Choosing N-representability conditions beyond P, Q and G: 8 electrons in 7 orbitals of malonaldehyde enol with its C4–O5 bond stretched to 2.15 Å

Malonaldehyde enol (C₃H₄O₂, SMILES O=C/C=C\O, with its heavy atoms numbered from the left), with its C4–O5 bond stretched from 1.33 to 2.15 Å. Bond lengths in Å: C3–C4 1.34. We keep 8 electrons in 7 atom-centred combinations of RHF/6-31G orbitals, and freeze the other 30. They are 1 = sp(C4→O5), 2 = p(O5→C4), 3 = sp(C3→C4), 4 = sp(C4→C3), 5 = pz(O5), 6 = pz(C3), 7 = pz(C4).

H = Σ h_pq E_pq + ½ Σ (pq|rs)(E_pq E_rs − δ_qr E_ps), where E_pq = a_p†a_q + b_p†b_q, and a and b annihilate up and down electrons. Our bounds are for this finite model, defined by these rounded integrals, with h_pq = h_qp, (pq|rs) = (qp|rs) = (rs|pq) and all others zero. Repulsion integrals under 2 were replaced by their mean field. All energies are in millihartree.
h11 = −3076, h22 = −3215, h33 = −2891, h44 = −3197, h55 = −3088, h66 = −2501, h77 = −2878, h12 = −53, h13 = 33, h14 = −122, h23 = −4, h24 = 13, h34 = −646, h57 = −7, h67 = −100
(11|11) = 665, (11|22) = 329, (11|33) = 389, (11|44) = 607, (11|55) = 285, (11|66) = 308, (11|77) = 552, (22|22) = 781, (22|33) = 200, (22|44) = 254, (22|55) = 694, (22|66) = 176, (22|77) = 258, (33|33) = 843, (33|44) = 549, (33|55) = 180, (33|66) = 618, (33|77) = 402, (44|44) = 843, (44|55) = 224, (44|66) = 400, (44|77) = 618, (55|55) = 775, (55|66) = 161, (55|77) = 232, (66|66) = 606, (66|77) = 325, (77|77) = 602
(12|12) = 8, (13|13) = 8, (14|14) = 64, (16|16) = 2, (17|17) = 43, (25|25) = 42, (34|34) = 15, (36|36) = 71, (37|37) = 3, (46|46) = 3, (47|47) = 79, (67|67) = 5
(11|12) = −6, (11|13) = 20, (11|14) = 25, (11|24) = −3, (11|67) = −16, (22|12) = −15, (22|13) = 13, (22|14) = 16, (22|24) = −6, (22|56) = 2, (22|57) = −3, (22|67) = −4, (33|12) = −12, (33|13) = −40, (33|14) = −9, (33|23) = −6, (33|34) = 17, (33|57) = −3, (33|67) = −11, (44|12) = −21, (44|13) = −6, (44|14) = −6, (44|23) = −2, (44|34) = 26, (44|57) = −6, (44|67) = −10, (55|12) = −16, (55|13) = 11, (55|14) = 13, (55|24) = −6, (55|56) = 3, (55|57) = −5, (55|67) = −3, (66|12) = −8, (66|13) = −26, (66|14) = −2, (66|23) = −4, (66|34) = −2, (66|57) = −2, (66|67) = −14, (77|12) = −12, (77|13) = 9, (77|14) = −2, (77|34) = 5, (77|57) = −4, (77|67) = −14
(12|14) = 3, (12|57) = 2, (13|34) = −4, (14|23) = 2, (14|24) = −7, (15|17) = 2, (16|17) = −3, (16|36) = −3, (16|47) = −3, (17|25) = 4, (17|36) = 3, (17|37) = 4, (17|47) = 22, (25|47) = 2, (34|67) = 5, (36|37) = 5, (36|46) = 3, (36|47) = 23, (37|46) = 2, (37|47) = 6, (45|47) = −2, (46|47) = 6

How cheaply can we bound the energy E of the lowest singlet to within 0.3? The variational 2-RDM (two-electron reduced density matrix) lower bound, or bootstrap, is a semidefinite program. Its unknowns are the one- and two-body moments (expectation values), and it minimizes ⟨H⟩ under conditions that the true state meets. The moments that it finds, the minimizer, need not be those of any state. They can be taken real, and averaged over spin rotations and the changes of orbitals' signs that leave H unchanged. We start with the sum rules ⟨N⟩ = 8, ⟨E_pq N⟩ = 8⟨E_pq⟩ and ⟨S²⟩ = 0, and with ⟨O†O⟩ ≥ 0 for every O that removes two electrons (the P condition), adds two (Q) or moves one (G). At each step we try further conditions, going on to larger ones, up to a limit, if none gains much. We shortlist them by their results, and from that list keep the cheapest that meets the target, or else the cheapest that gains at least half as much as the best.

For orbital 1, say, α1 = a1†a1, β1 = b1†b1, α1′ = 1 − α1, n1 = E11, m1 = 2 − n1, q1 = n1 − 1, S1 is its spin, and z1 and s1 project on zero and single occupation. A configuration lists the number of electrons in each orbital. The upper bound comes from a trial state, here the lowest singlet eigenvector, at −15313.582. Its main configurations, with their weights rounded down, are 1111211 26.4%, 1120211 10.6%, 1102211 10.1%, 0211211 8.5%, 1111220 7.7%, 1111202 4.8%. Numbers are computed in floating point unless they are called proved. Proved bounds are rounded outwards. Unproved energies and gains can be off by 1 in their last digit, as we round them so that they add up. Working uses the printed numbers, an expectation value given without working uses the unrounded moments, and a 0 may be a small number rounded.

Step 1. P, Q and G give −15320.321, which leaves a gap of 6.739. We show a few of the moments, rounded, in units of 10⁻⁴. We mostly pick ones that differ a lot from the trial state's, or that a test below depends on.
moment | meaning | trial state | minimizer
s6 | pz(C3) singly occupied | 6666 | 6756
S1·S4 | spin correlation of sp(C4→O5) and sp(C4→C3) | 97 | 183
S1·S6 | spin correlation of sp(C4→O5) and pz(C3) | −359 | −626
S2·S6 | spin correlation of p(O5→C4) and pz(C3) | 326 | 581
S2·S7 | spin correlation of p(O5→C4) and pz(C4) | −362 | −625
S3·S4 | spin correlation of sp(C3→C4) and sp(C4→C3) | −4087 | −4145
E41² | a pair from sp(C4→O5) to sp(C4→C3) | −40 | −159
Against the trial state, the minimizer changes the terms of H that move no electrons by −12.41. Among the others, it saves most on moving a pair from sp(C4→O5) to sp(C4→C3) (−0.76), then a pair from sp(C4→C3) to pz(C4) (−0.45), then a pair from sp(C3→C4) to pz(C3) (−0.44).

Erdahl's T1 condition is ⟨O†O + OO†⟩ ≥ 0 for any sum O of products of three annihilators. The three-body terms cancel. T2 is like T1, but for products of a creator followed by two annihilators. The negative eigenvalues of the whole T1 matrix, over spin orbitals, add up to −1621 in those units, with most weight on products of the orbitals 126 (9%), 127 (8%), 267 (8%) and 134 (6%). Those of T2 add up to −7967, led by 2†12 (3%), 1†12 (3%), 6†12 (3%) and 7†12 (2%).

To find the numbered tests, we scan thousands of simple inequalities at the minimizer, and pick a few that it breaks, favouring short ones with a large estimated gain.

(1) An odd number of electrons in sp(C4→O5), sp(C3→C4) and sp(C4→C3) leaves a net spin. With Y = q1 + q3 + q4 and T = S1 − S3 − S4, Y + 2Tz is odd, so its square is at least 1, and averaging over rotations gives 3Y² + 4T² ≥ 3.
⟨Y²⟩ = ⟨3 − s1 − s3 − s4 + 2 q1q3 + 2 q1q4 + 2 q3q4⟩ = 30000 − 7149 − 5577 − 5568 + 2(117) + 2(−192) + 2(−4393) = 2770
⟨T²⟩ = ⟨¾ s1 + ¾ s3 + ¾ s4 − 2 S1·S3 − 2 S1·S4 + 2 S3·S4⟩ = ¾(7149) + ¾(5577) + ¾(5568) − 2(−166) − 2(183) + 2(−4145) = 5396.5
⟨3Y² + 4T² − 3⟩ = 3(2770) + 4(5396.5) − 30000 = −104, which is impossible. The trial state gives 310.

(2) X = m5 − q6 − q7, or 4 less the electrons in pz(O5), pz(C3) and pz(C4), takes integer values, so X² ≥ X.
⟨X⟩ = ⟨m5 − q6 − q7⟩ = 122 − 625 − (−548) = 45
⟨X²⟩ = ⟨2 + m5 + 2 z5 − s6 − s7 − 2 m5q6 − 2 m5q7 + 2 q6q7⟩ = 20000 + 122 + 2(2) − 6756 − 6732 − 2(40) − 2(66) + 2(−3207) = 12
⟨½X(X − 1)⟩ = ½(12) − ½(45) = −16.5, which is impossible. The trial state gives 10.4.

(3) This tests the amplitude for moving an electron from sp(C4→O5) to sp(C3→C4) with the T2 operators u = b2†a1a2, v = b6†a1a6 and w = b2†a2a3, writing (u,v) for ⟨u†v + vu†⟩.
(u,u) = ⟨α1α2β2′ + α1′α2′β2⟩ = ⟨½ s2 + ⅔ S1·S2⟩ = ½(7189) + ⅔(−5323) ≈ 46
(v,v) = ⟨α1α6β6′ + α1′α6′β6⟩ = ⟨½ s6 + ⅔ S1·S6⟩ = ½(6756) + ⅔(−626) ≈ 2961
(w,w) = ⟨α2β2′α3 + α2′β2α3′⟩ = ⟨½ s2 + ⅔ S2·S3⟩ = ½(7189) + ⅔(154) ≈ 3697
(u,v) = ⟨−a2†b6†b2a6⟩ = ⟨⅔ S2·S6⟩ = ⅔(581) ≈ 387
(u,w) = ⟨−a3†a1α2 + a3†a1β2⟩ = ⟨⅙ E31 + ⅙ E31q2 + ⅓ E21E32⟩ = ⅙(−295) + ⅙(95) + ⅓(−648) ≈ −249
(v,w) = 0
For O = 16u − 2v + w, (O,O) = 256(46) + 4(2961) + 3697 − 64(387) + 32(−249) − 4(0) = −5419, which is impossible. The trial state gives 7471.

Three sets in braces give the orbitals for each of O's three factors. Doublet or quartet limits O to that spin. We can ask that a few orbitals have a positive reduced density matrix, with only the electron numbers and spins that the other orbitals can complete. Its higher moments are new unknowns, shared with any other condition on those orbitals. Occupation probabilities are only the diagonal of a density matrix: each pattern of up and down electrons on the orbitals gets a nonnegative probability.
A condition's cost is its number of Lagrange multipliers: one for an equation or inequality, and r(r + 1)/2 for each spin block with r rows, which makes 3724 for P, Q and G. Its least eigenvalue is that of its matrix at the current minimizer, in the moments' units, with a row for each distinct product of operators. Its gain is the rise in the bound when we add it and solve again. A density matrix has a row for each allowed state. Higher moments are chosen to make the least eigenvalue as large as possible, even where kept conditions share them.
To search for good orbitals for a type of condition, we estimate the gains of many choices, solve with up to three of the most promising, and list the best. Other candidates may just take the orbitals of a numbered test. In all we solve with 17 conditions, and list 10.
condition | cost | least eigenvalue | gain
(3) with any coefficients | 6 | −21 | 0.260
occupation probabilities of {1,3,4} | 36 | −0.27 | 0.026
density matrix of {1,3,4} | 105 | −2.2 | 0.626
density matrix of {5,6,7} | 105 | −0.32 | 0.054
(1) for every choice of orbitals | 105 | – | 0.026
T2 on {2,6}†{1,3}{2,6} | 172 | −26 | 0.274
T1 on {2,3}{1,2,4}{1,3,4} | 181 | −40 | 1.112
doublet T1 on {1,4}{1,7}{2,3,6} | 231 | −44 | 1.203
T2 on {6,7}†{2,3}{1,2,3,4} | 355 | −57 | 1.097
quartet T1 | 630 | −20 | 1.050
We keep the density matrix of {1,3,4}, and the gap falls to 6.113.

Step 2.
moment | meaning | trial state | minimizer
S1·S2 | spin correlation of sp(C4→O5) and p(O5→C4) | −5299 | −5322
S1·S7 | spin correlation of sp(C4→O5) and pz(C4) | 327 | 577
S2·S7 | spin correlation of p(O5→C4) and pz(C4) | −362 | −618
E63² | a pair from sp(C3→C4) to pz(C3) | −118 | −215
E74² | a pair from sp(C4→C3) to pz(C4) | −120 | −216

The negative eigenvalues of T1 add up to −1535, led by 127 (8%), 126 (8%), 267 (8%) and 167 (7%). Those of T2 add up to −7581, led by 2†12 (3%), 1†12 (3%), 6†12 (3%) and 1†67 (2%).

(4) This tests the amplitude for moving an electron from p(O5→C4) to sp(C4→C3) with the T2 operators u = b2†a1a2, v = b2†a1a4 and w = b7†a1a7.
(u,u) = ⟨α1α2β2′ + α1′α2′β2⟩ = ⟨½ s2 + ⅔ S1·S2⟩ = 47
(v,v) = ⟨α1β2′α4 + α1′β2α4′⟩ = ⟨¼ − ¼ q1q2 + ¼ q1q4 − ¼ q2q4 + ⅓ S1·S2 + ⅓ S1·S4 + ⅓ S2·S4⟩ = 1335
(w,w) = ⟨α1α7β7′ + α1′α7′β7⟩ = ⟨½ s7 + ⅔ S1·S7⟩ = 3740
(u,v) = ⟨a4†a2α1 − a4†a2β2⟩ = ⟨−⅓ E42 + ½ E42m2 + ⅙ E42q1 − ⅙ E12E41⟩ = −167
(u,w) = ⟨−a2†b7†b2a7⟩ = ⟨⅔ S2·S7⟩ = −412
(v,w) = ⟨−a4†b7†b2a7⟩ = ⟨−⅙ E42 − ⅙ E42q7 − ⅓ E72E47⟩ = −7
For O = 9u + v + w, (O,O) = 81(47) + 1335 + 3740 + 18(−167) + 18(−412) + 2(−7) = −1554, which is impossible. The trial state gives 1458. Mixing in 1554/3012 ≈ 52% of the trial state would repair it, so alone it can close at most that much of the gap.

Braces limit O to some orbitals.
We solve with 13 conditions, and list 7.
condition | cost | least eigenvalue | gain
(4) alone | 1 | – | 0.314
T2 on {2,7}†{1}{2,4,7} | 99 | −19 | 0.334
doublet T1 on {1,4}{1,7}{2,3,6} | 231 | −44 | 0.869
T1 on {1}{2,3,6}{1,2,4,7} | 246 | −57 | 1.141
quartet T1 | 630 | −24 | 1.060
doublet T1 on {1,2}{2,3,6}{1,3,4,7} | 703 | −75 | 1.671
T1 on {1,3,4,6,7} | 875 | −30 | 1.577
We keep doublet T1 on {1,4}{1,7}{2,3,6}, and the gap falls to 5.244.

Step 3.
moment | meaning | trial state | minimizer
S1·S6 | spin correlation of sp(C4→O5) and pz(C3) | −359 | −544
S1·S7 | spin correlation of sp(C4→O5) and pz(C4) | 327 | 500
S2·S7 | spin correlation of p(O5→C4) and pz(C4) | −362 | −566
E75 | an electron from pz(O5) to pz(C4) | 822 | 949
E74² | a pair from sp(C4→C3) to pz(C4) | −120 | −212

The negative eigenvalues of T1 add up to −1298, led by 134 (6%), 126 (6%), 347 (6%) and 234 (6%). Those of T2 add up to −6236, led by 2†12 (3%), 6†12 (2%), 1†12 (2%) and 1†67 (2%).

(5) This tests the amplitude for moving two electrons from sp(C4→O5) and pz(C3) to p(O5→C4) and pz(C4) with the T2 operators u = b1†a1a2, v = b7†a2a7, w = b7†a1a6 and x = b7†a1a7.
(u,u) = ⟨α1β1′α2 + α1′β1α2′⟩ = ⟨½ s1 + ⅔ S1·S2⟩ = 40
(v,v) = ⟨α2α7β7′ + α2′α7′β7⟩ = ⟨½ s7 + ⅔ S2·S7⟩ = 2960
(w,w) = ⟨α1α6β7′ + α1′α6′β7⟩ = ⟨¼ + ¼ q1q6 − ¼ q1q7 − ¼ q6q7 + ⅓ S1·S6 + ⅓ S1·S7 + ⅓ S6·S7⟩ = 1748
(x,x) = ⟨α1α7β7′ + α1′α7′β7⟩ = ⟨½ s7 + ⅔ S1·S7⟩ = 3671
(u,v) = ⟨a1†b7†b1a7⟩ = ⟨−⅔ S1·S7⟩ = −334
(u,w) = ⟨−a2†b7†b1a6⟩ = ⟨−⅙ E21E76 − ⅓ E71E26⟩ = −161
(u,x) = ⟨−a2†b7†b1a7⟩ = ⟨−⅙ E21 − ⅙ E21q7 − ⅓ E71E27⟩ = 80
(v,w) = ⟨a2†a7†a6a1⟩ = ⟨⅙ E21E76 − ⅙ E71E26⟩ = 1982
(v,x) = ⟨a2†a1α7 − a2†a1β7⟩ = ⟨−⅙ E21 − ⅙ E21q7 − ⅓ E71E27⟩ = 80
(w,x) = ⟨a7†a6α1 − a7†a6β7⟩ = ⟨⅙ E76 − ½ E76n7 + ⅙ E76q1 − ⅙ E16E71⟩ = −197
For O = 20u + 4v − 3w − x, (O,O) = 400(40) + 16(2960) + 9(1748) + 3671 + 160(−334) − 120(−161) − 40(80) − 24(1982) − 8(80) + 6(−197) = −3947, which is impossible. The trial state gives 4814.

We solve with 20 conditions, and list 10.
condition | cost | least eigenvalue | gain
doublet T1 on {1,2}{1,3}{2,3,4} | 120 | −30 | 0.370
T2 on {5,6,7}†{1,2}{2,3} | 276 | −24 | 0.165
quartet T1 | 630 | −24 | 0.858
doublet T1 on {1,2}{2,3,6}{1,3,4,7} | 703 | −39 | 0.802
T1 on {1,3,4,6,7} | 875 | −23 | 1.048
T1 on {1,3}{1,2,3,4}{1,2,6,7} | 885 | −44 | 1.117
density matrix of {1,2,6,7} | 902 | −0.81 | 0.312
T1 on {1,4,7}{1,2,3,4}{3,4,6,7} | 1675 | −43 | 1.782
density matrices of {1,3,4,7} and {2,3,4,6} | 1804 | −0.67 | 2.011
T2 on {1,3,4,6,7}†{2,3}{1,2,3,4} | 2155 | −27 | 0.552
We keep T1 on {1,3,4,6,7}, and the gap falls to 4.196.

Step 4.
moment | meaning | trial state | minimizer
S1·S6 | spin correlation of sp(C4→O5) and pz(C3) | −359 | −517
S1·S7 | spin correlation of sp(C4→O5) and pz(C4) | 327 | 476
S2·S7 | spin correlation of p(O5→C4) and pz(C4) | −362 | −537
E75 | an electron from pz(O5) to pz(C4) | 822 | 938
E21m1 | an electron from sp(C4→O5) to p(O5→C4), times holes in sp(C4→O5) | 5710 | 5687
Against the trial state, the minimizer changes the terms of H that move no electrons by −6.64. Among the others, it saves most on moving an electron from pz(O5) to pz(C4) (−0.70), then an electron from sp(C4→O5) to sp(C4→C3) (−0.68), then a pair from sp(C4→O5) to sp(C4→C3) (−0.47).

The negative eigenvalues of T1 add up to −631, led by 126 (8%), 267 (7%), 127 (7%) and 167 (6%). Those of T2 add up to −3536, led by 2†12 (4%), 1†12 (3%), 1†67 (3%) and 7†12 (3%).

(6) This tests the amplitude for moving two electrons from sp(C4→O5) and pz(C3) to p(O5→C4) and pz(C4) with the T2 operators u = b1†a1a2, v = b2†a1a2, w = b7†a2a7 and x = b7†a1a6.
(u,u) = ⟨α1β1′α2 + α1′β1α2′⟩ = ⟨½ s1 + ⅔ S1·S2⟩ = 37
(v,v) = ⟨α1α2β2′ + α1′α2′β2⟩ = ⟨½ s2 + ⅔ S1·S2⟩ = 50
(w,w) = ⟨α2α7β7′ + α2′α7′β7⟩ = ⟨½ s7 + ⅔ S2·S7⟩ = 2983
(x,x) = ⟨α1α6β7′ + α1′α6′β7⟩ = ⟨¼ + ¼ q1q6 − ¼ q1q7 − ¼ q6q7 + ⅓ S1·S6 + ⅓ S1·S7 + ⅓ S6·S7⟩ = 1748
(u,v) = ⟨b2†b1 − b2†b1α1 − b2†b1α2⟩ = ⟨−½ E21n2 + ½ E21m1⟩ = −2
(u,w) = ⟨a1†b7†b1a7⟩ = ⟨−⅔ S1·S7⟩ = −317
(u,x) = ⟨−a2†b7†b1a6⟩ = ⟨−⅙ E21E76 − ⅓ E71E26⟩ = −151
(v,w) = ⟨a7†b2†b7a1⟩ = ⟨⅙ E21 + ⅙ E21q7 + ⅓ E71E27⟩ = −81
(v,x) = ⟨−a2†b7†b2a6⟩ = ⟨−⅙ E76 − ⅙ E76q2 − ⅓ E26E72⟩ = −31
(w,x) = ⟨a2†a7†a6a1⟩ = ⟨⅙ E21E76 − ⅙ E71E26⟩ = 2011
For O = 15u + 4v + 3w − 2x, (O,O) = 225(37) + 16(50) + 9(2983) + 4(1748) + 120(−2) + 90(−317) − 60(−151) + 24(−81) − 16(−31) − 12(2011) = −2326, which is impossible. The trial state gives 3584. So alone it can close at most 2326/5910 ≈ 39% of the gap.

Three-positivity is ⟨O†O⟩ ≥ 0 for every O with terms of degree one and three, with the three-body moments as new unknowns.
We solve with 15 conditions, and list 9.
condition | cost | least eigenvalue | gain
(6) alone | 1 | – | 0.071
quartet T1 | 630 | −8.0 | 0.223
density matrix of {1,2,6,7} | 902 | −0.83 | 0.414
three-positivity on {1,2,7} | 1094 | −9.3 | 0.110
doublet T1 on {1,4,7}{1,3,4,6}{1,2,3,4,6} | 1485 | −38 | 0.833
density matrices of {1,3,4,7} and {2,3,4,6} | 1804 | −0.45 | 1.071
density matrices of {1,2,3,7} and {1,2,4,7} | 1804 | −0.71 | 1.440
T1 on {1,2,3,4,6,7} | 2695 | −39 | 1.346
quartet T2 on {1,2,3,4,5,7}†{1,3,4,6,7}{2,3,4,6,7} | 4095 | −32 | 1.294
The last addition has raised the gain of the density matrix of {1,2,6,7} from 0.312 to 0.414. We keep doublet T1 on {1,4,7}{1,3,4,6}{1,2,3,4,6}, and the gap falls to 3.363.

Step 5.
moment | meaning | trial state | minimizer
S1·S6 | spin correlation of sp(C4→O5) and pz(C3) | −359 | −437
S1·S7 | spin correlation of sp(C4→O5) and pz(C4) | 327 | 401
S2·S7 | spin correlation of p(O5→C4) and pz(C4) | −362 | −443
E41 | an electron from sp(C4→O5) to sp(C4→C3) | 597 | 616
E75 | an electron from pz(O5) to pz(C4) | 822 | 948

The negative eigenvalues of T1 add up to −435, led by 345 (6%), 112 (5%), 127 (4%) and 134 (4%). Those of T2 add up to −2826, led by 2†12 (3%), 1†67 (2%), 7†12 (2%) and 1†12 (2%).

T2′ extends T2 by letting each of its two squares add its own single annihilators, on any of the same orbitals, to O.
We solve with 14 conditions, and list 8.
condition | cost | least eigenvalue | gain
doublet T1 on {1,7}{1,4,6,7}{2,3,5,6,7} | 1326 | −9.6 | 0.144
T2 on {5,6,7}†{1,2,3,4}{1,2,3,4} | 1347 | −12 | 0.096
density matrices of {1,2,3,7} and {1,2,4,7} | 1804 | −0.43 | 0.823
T1 on {1,2,3,4,6,7} | 2695 | −11 | 0.513
doublet T1 | 6328 | −25 | 1.164
all of T1 | 6958 | −25 | 1.231
T2′ on {1,3,4,6,7} | 10455 | −19 | 1.035
T2 on {1,2,4,5,6,7}†{1,2,5,6,7}{1,2,5,6,7} | 13155 | −22 | 0.433
We keep the density matrices of {1,2,3,7} and {1,2,4,7}, and the gap falls to 2.540.

Step 6.
moment | meaning | trial state | minimizer
m5 | holes in pz(O5) | 83 | 123
S5·S6 | spin correlation of pz(O5) and pz(C3) | −36 | −58
S5·S7 | spin correlation of pz(O5) and pz(C4) | −24 | −42
E41 | an electron from sp(C4→O5) to sp(C4→C3) | 597 | 613
E75 | an electron from pz(O5) to pz(C4) | 822 | 910

The negative eigenvalues of T1 add up to −401, led by 345 (6%), 667 (5%), 346 (4%) and 234 (4%). Those of T2 add up to −2278, led by 6†12 (2%), 7†12 (2%), 5†57 (2%) and 6†34 (2%).

condition | cost | least eigenvalue | gain
quartet T1 | 630 | −5.0 | 0.117
doublet T1 | 6328 | −23 | 0.711
all of T1 | 6958 | −23 | 0.725
quartet T2 on {1,2,3,4,6,7}†{1,3,4,5,6,7}{2,3,4,5,6,7} | 8001 | −21 | 0.587
T2 on {1,3,4,5,6,7}†{3,4,5,7}{3,4,6,7} | 11421 | −17 | 0.224
T2′ on {1,3,4,5,6,7} | 30201 | −37 | 1.407
We keep doublet T1, and the gap falls to 1.829.

Step 7.
moment | meaning | trial state | minimizer
q1q6 | excess electrons in sp(C4→O5) times excess electrons in pz(C3) | 63 | 120
q1q7 | excess electrons in sp(C4→O5) times excess electrons in pz(C4) | −116 | −176
q2q7 | excess electrons in p(O5→C4) times excess electrons in pz(C4) | 99 | 154
E41 | an electron from sp(C4→O5) to sp(C4→C3) | 597 | 612
E41² | a pair from sp(C4→O5) to sp(C4→C3) | −40 | −81
Against the trial state, the minimizer changes the terms of H that move no electrons by −3.37. Among the others, it saves most on moving an electron from sp(C4→O5) to sp(C4→C3) (−0.41), then a pair from sp(C4→O5) to sp(C4→C3) (−0.26), then an electron from pz(O5) to pz(C4) (−0.23).

The negative eigenvalues of T1 add up to −14, led by 134 (39%), 346 (19%), 347 (11%) and 234 (10%). Those of T2 add up to −577, led by 3†34 (3%), 7†67 (3%), 1†22 (3%) and 6†67 (3%).

We solve with 5 conditions, and list 4.
condition | cost | least eigenvalue | gain
three-positivity on {1,3,4,6} | 5732 | −6.6 | 0.351
all of T1 | 6958 | −2.1 | 0.014
T2′ on {1,3,4,5,6,7} | 30201 | −18 | 0.845
T2 on {1,2,3,4,5,6,7}†{1,2,4,6,7}{1,2,3,4,6,7} | 35700 | −11 | 0.587
The last addition has cut the gain of all of T1 from 0.725 to 0.014. We keep T2′ on {1,3,4,5,6,7}, and the gap falls to 0.984.

Step 8.
moment | meaning | trial state | minimizer
q1q6 | excess electrons in sp(C4→O5) times excess electrons in pz(C3) | 63 | 110
q1q7 | excess electrons in sp(C4→O5) times excess electrons in pz(C4) | −116 | −161
q2q6 | excess electrons in p(O5→C4) times excess electrons in pz(C3) | −51 | −92
E41 | an electron from sp(C4→O5) to sp(C4→C3) | 597 | 604
E75 | an electron from pz(O5) to pz(C4) | 822 | 844

The negative eigenvalues of T1 add up to −23, led by 134 (32%), 267 (27%), 234 (19%) and 167 (16%). Those of T2 add up to −335, led by 1†22 (7%), 2†11 (6%), 2†12 (6%) and 1†12 (5%).

We solve with 6 conditions, and list 4.
condition | cost | least eigenvalue | gain
occupation probabilities of {1,2,5} | 36 | 0.14 | 0.000
all of T1 | 6958 | −3.0 | 0.007
T2 on {1,2,3,5,6,7}†{1,2}{1,2,4,5,6,7} | 8745 | −9.2 | 0.083
three-positivity on {1,2,4,5,6} | 21330 | −5.3 | 0.400
We keep three-positivity on {1,2,4,5,6}, and the gap falls to 0.584.

We stop here, at our limit of eight steps.

These eight additions cost 62359, and fall short of the target. Leaving out each addition in turn would lose 0.000, 0.000, 0.000, 0.000, 0.039, 0.121, 0.972 and 0.400. For comparison, P, Q and G would leave 2.132 with all of T1 at a cost of 6958, or 0.229 with all of T2′ at a cost of 74781.

For the conditions that we kept, the Lagrange multipliers write H as a constant plus terms with nonnegative expectation values (a sum-of-squares certificate, too long to print). Rounding them and the trial state, checking in exact arithmetic and rounding the result outwards proves −15314.166 ≤ E ≤ −15313.581.
Evaluating the certificate in the trial state shows where the remaining gap is, rounded so as to add up: 0.007 in P, 0.023 in Q, 0.115 in G, 0.030 in the density matrices of {1,2,3,7} and {1,2,4,7}, 0.091 in doublet T1, 0.236 in T2′ on {1,3,4,5,6,7} and 0.082 in three-positivity on {1,2,4,5,6}. The other conditions have under 0.001 each.